Anticommuting sets for the XY model in a field on a graph of five sites and five bonds

Each site has a spin ½ with Pauli matrices X, Y, Z, and a string is a product of these. Enclose the lowest eigenvalue E₀ of
  (a) H = −X₁X₂ − X₁X₃ − X₂X₃ − X₃X₄ − X₄X₅ − 3Y₁Y₂ − 3Y₁Y₃ − 3Y₂Y₃ − 3Y₃Y₄ − 3Y₄Y₅ − 2X₁ − 2X₂ − 2X₃ − 2X₄ − 2X₅
  (b) H = X₁X₂ + X₁X₃ + X₂X₃ + X₃X₄ + X₄X₅ + Y₁Y₂ + Y₁Y₃ + Y₂Y₃ + Y₃Y₄ + Y₄Y₅ − 3Z₁ − 3Z₂ − 3Z₃ − 3Z₄ − 3Z₅

Bounds are rounded outwards (lower ones down, upper ones up). Percentages come from the rounded numbers as printed.

(a) Giving each term its own lowest eigenvalue, E₀ ≥ −30. These terms anticommute:
  X₁X₂ with Y₁Y₃, Y₂Y₃
  X₁X₃ with Y₁Y₂, Y₂Y₃, Y₃Y₄
  X₂X₃ with Y₁Y₂, Y₁Y₃, Y₃Y₄
  X₃X₄ with Y₁Y₃, Y₂Y₃, Y₄Y₅
  X₄X₅ with Y₃Y₄
  Y₁Y₂ with X₁, X₂
  Y₁Y₃ with X₁, X₃
  Y₂Y₃ with X₂, X₃
  Y₃Y₄ with X₃, X₄
  Y₄Y₅ with X₄, X₅
A sum Σ aP of mutually anticommuting strings squares to Σ a², so it is at least −√(Σ a²). Splitting the terms into such groups,
  −2X₁ − 3Y₁Y₂ ≥ −√(4 + 9) = −√13
  −2X₂ − 3Y₂Y₃ ≥ −√(4 + 9) = −√13
  −2X₃ − 3Y₁Y₃ ≥ −√(4 + 9) = −√13
  −2X₄ − 3Y₃Y₄ ≥ −√(4 + 9) = −√13
  −2X₅ − 3Y₄Y₅ ≥ −√(4 + 9) = −√13
  −X₁X₂ − X₁X₃ − X₂X₃ − X₃X₄ − X₄X₅ ≥ −5 (term by term)
and E₀ ≥ −5 − 5√13 ≥ −23.0278.

Putting a = ⟨P⟩ gives Σ⟨P⟩² ≤ 1 on any such set. These inequalities can be added with weights, even where the sets overlap. The weighted sets
  2 × {Y₁Y₂, X₁}
  1 × {Y₁Y₂, X₂}
  1 × {X₁X₂, Y₁Y₃}
  1 × {X₂X₃, Y₁Y₃}
  1 × {Y₁Y₃, X₃}
  1 × {X₁X₃, Y₂Y₃}
  1 × {Y₂Y₃, X₂}
  1 × {Y₂Y₃, X₃}
  2 × {Y₃Y₄, X₄}
  1 × {X₄X₅, Y₃Y₄}
  1 × {X₃X₄, Y₄Y₅}
  2 × {Y₄Y₅, X₅}
add up to ⟨X₁X₂⟩² + ⟨X₁X₃⟩² + ⟨X₂X₃⟩² + ⟨X₃X₄⟩² + ⟨X₄X₅⟩² + 3⟨Y₁Y₂⟩² + 3⟨Y₁Y₃⟩² + 3⟨Y₂Y₃⟩² + 3⟨Y₃Y₄⟩² + 3⟨Y₄Y₅⟩² + 2⟨X₁⟩² + 2⟨X₂⟩² + 2⟨X₃⟩² + 2⟨X₄⟩² + 2⟨X₅⟩² ≤ 15. By Cauchy–Schwarz, with each squared coupling divided by its coefficient in that sum,
  ⟨H⟩² ≤ 15·(1 + 1 + 1 + 1 + 1 + 9/3 + 9/3 + 9/3 + 9/3 + 9/3 + 4/2 + 4/2 + 4/2 + 4/2 + 4/2) = 450,
so E₀ ≥ −15√2 ≥ −21.2133.

For an upper bound, take these blocks side by side (unnormalized, with Z = 1 on ↑):
  |↑↑↓⟩ + |↑↓↑⟩ + |↑↓↓⟩ + |↓↑↑⟩ + |↓↑↓⟩ + |↓↓↑⟩ on sites 1, 2 and 3, with ⟨X₁⟩ = ⟨X₂⟩ = ⟨X₃⟩ = ⟨X₁X₂⟩ = ⟨X₁X₃⟩ = ⟨Y₁Y₂⟩ = ⟨Y₁Y₃⟩ = ⟨X₂X₃⟩ = ⟨Y₂Y₃⟩ = 2/3, ⟨Y₃⟩ = 0
  |↑↑⟩ + 2|↑↓⟩ + 2|↓↑⟩ + |↓↓⟩ on sites 4 and 5, with ⟨X₄⟩ = ⟨X₅⟩ = 4/5, ⟨Y₄⟩ = 0, ⟨X₄X₅⟩ = 1, ⟨Y₄Y₅⟩ = 3/5
A term's mean is the product of its parts' means in the blocks. This gives ⟨H⟩ = −2/3 − 2/3 − 2/3 − (2/3)·(4/5) − 1 − 3·(2/3) − 3·(2/3) − 3·(2/3) − 3·(3/5) − 2·(2/3) − 2·(2/3) − 2·(2/3) − 2·(4/5) − 2·(4/5) = −278/15 ≤ −18.5333.

Hence −21.2133 ≤ E₀ ≤ −18.5333, a gap of 14% of the trial energy's depth below the spectrum's mean (at 0). Numerically (uncertified) E₀ ≈ −19.4532, so the lower bound has 66% of the slack. In the numerical ground state the sets have Σ⟨P⟩² ≈ 0.89, 0.89, 0.88, 0.78, 0.81, 0.78, 0.86, 0.81, 0.78, 0.97, 0.67, 0.99. Equality in the bound would need, among other things, ⟨Y₃Y₄⟩ ≈ 0.71, ⟨Y₄Y₅⟩ ≈ 0.71 and ⟨X₃⟩ ≈ 0.71, where that state has 0.54, 0.58 and 0.62.

(b) Term by term, E₀ ≥ −25. These terms anticommute:
  X₁X₂ with Y₁Y₃, Y₂Y₃, Z₁, Z₂
  X₁X₃ with Y₁Y₂, Y₂Y₃, Y₃Y₄, Z₁, Z₃
  X₂X₃ with Y₁Y₂, Y₁Y₃, Y₃Y₄, Z₂, Z₃
  X₃X₄ with Y₁Y₃, Y₂Y₃, Y₄Y₅, Z₃, Z₄
  X₄X₅ with Y₃Y₄, Z₄, Z₅
  Y₁Y₂ with Z₁, Z₂
  Y₁Y₃ with Z₁, Z₃
  Y₂Y₃ with Z₂, Z₃
  Y₃Y₄ with Z₃, Z₄
  Y₄Y₅ with Z₄, Z₅
Grouping the terms,
  −3Z₁ + X₁X₂ + Y₁Y₃ ≥ −√(9 + 1 + 1) = −√11
  −3Z₂ + Y₁Y₂ + X₂X₃ ≥ −√(9 + 1 + 1) = −√11
  X₁X₃ − 3Z₃ + Y₂Y₃ ≥ −√(1 + 9 + 1) = −√11
  −3Z₄ + Y₃Y₄ + X₄X₅ ≥ −√(9 + 1 + 1) = −√11
  −3Z₅ + Y₄Y₅ ≥ −√(9 + 1) = −√10
  X₃X₄ ≥ −1
and E₀ ≥ −1 − √10 − 4√11 ≥ −17.4288.

The weighted sets
  3 × {X₁X₃, Y₁Y₂, Z₁}
  3 × {X₂X₃, Y₁Y₂, Z₂}
  3 × {X₁X₂, Y₁Y₃, Z₁}
  2 × {X₂X₃, Y₁Y₃, Z₃}
  3 × {X₁X₂, Y₂Y₃, Z₂}
  2 × {X₃X₄, Y₂Y₃, Z₃}
  2 × {X₁X₃, Y₃Y₄, Z₃}
  3 × {X₄X₅, Y₃Y₄, Z₄}
  3 × {X₄X₅, Z₅}
  3 × {X₃X₄, Y₄Y₅, Z₄}
  3 × {Y₄Y₅, Z₅}
add up to 6⟨X₁X₂⟩² + 5⟨X₁X₃⟩² + 5⟨X₂X₃⟩² + 5⟨X₃X₄⟩² + 6⟨X₄X₅⟩² + 6⟨Y₁Y₂⟩² + 5⟨Y₁Y₃⟩² + 5⟨Y₂Y₃⟩² + 5⟨Y₃Y₄⟩² + 6⟨Y₄Y₅⟩² + 6⟨Z₁⟩² + 6⟨Z₂⟩² + 6⟨Z₃⟩² + 6⟨Z₄⟩² + 6⟨Z₅⟩² ≤ 30. By Cauchy–Schwarz,
  ⟨H⟩² ≤ 30·(1/6 + 1/5 + 1/5 + 1/5 + 1/6 + 1/6 + 1/5 + 1/5 + 1/5 + 1/6 + 9/6 + 9/6 + 9/6 + 9/6 + 9/6) = 281,
so E₀ ≥ −√281 ≥ −16.7631.

For an upper bound, take the state with Z₁ = Z₂ = Z₃ = Z₄ = Z₅ = 1. Only products of the fixed strings have nonzero means, so ⟨X₁X₂⟩ = ⟨X₁X₃⟩ = ⟨X₂X₃⟩ = ⟨X₃X₄⟩ = ⟨X₄X₅⟩ = ⟨Y₁Y₂⟩ = ⟨Y₁Y₃⟩ = ⟨Y₂Y₃⟩ = ⟨Y₃Y₄⟩ = ⟨Y₄Y₅⟩ = 0. This gives ⟨H⟩ = −3 − 3 − 3 − 3 − 3 = −15.

Hence −16.7631 ≤ E₀ ≤ −15, a gap of 12% of the trial energy's depth below the spectrum's mean (at 0). Numerically E₀ ≈ −15.0000, so the lower bound has all of the slack. In the ground state the sets have Σ⟨P⟩² ≈ 1.00, 1.00, 1.00, 1.00, 1.00, 1.00, 1.00, 1.00, 1.00, 1.00, 1.00. Equality in the bound would need, among other things, ⟨X₁X₃⟩ ≈ −0.36, ⟨X₂X₃⟩ ≈ −0.36 and ⟨X₃X₄⟩ ≈ −0.36, where that state has 0.00, 0.00 and 0.00.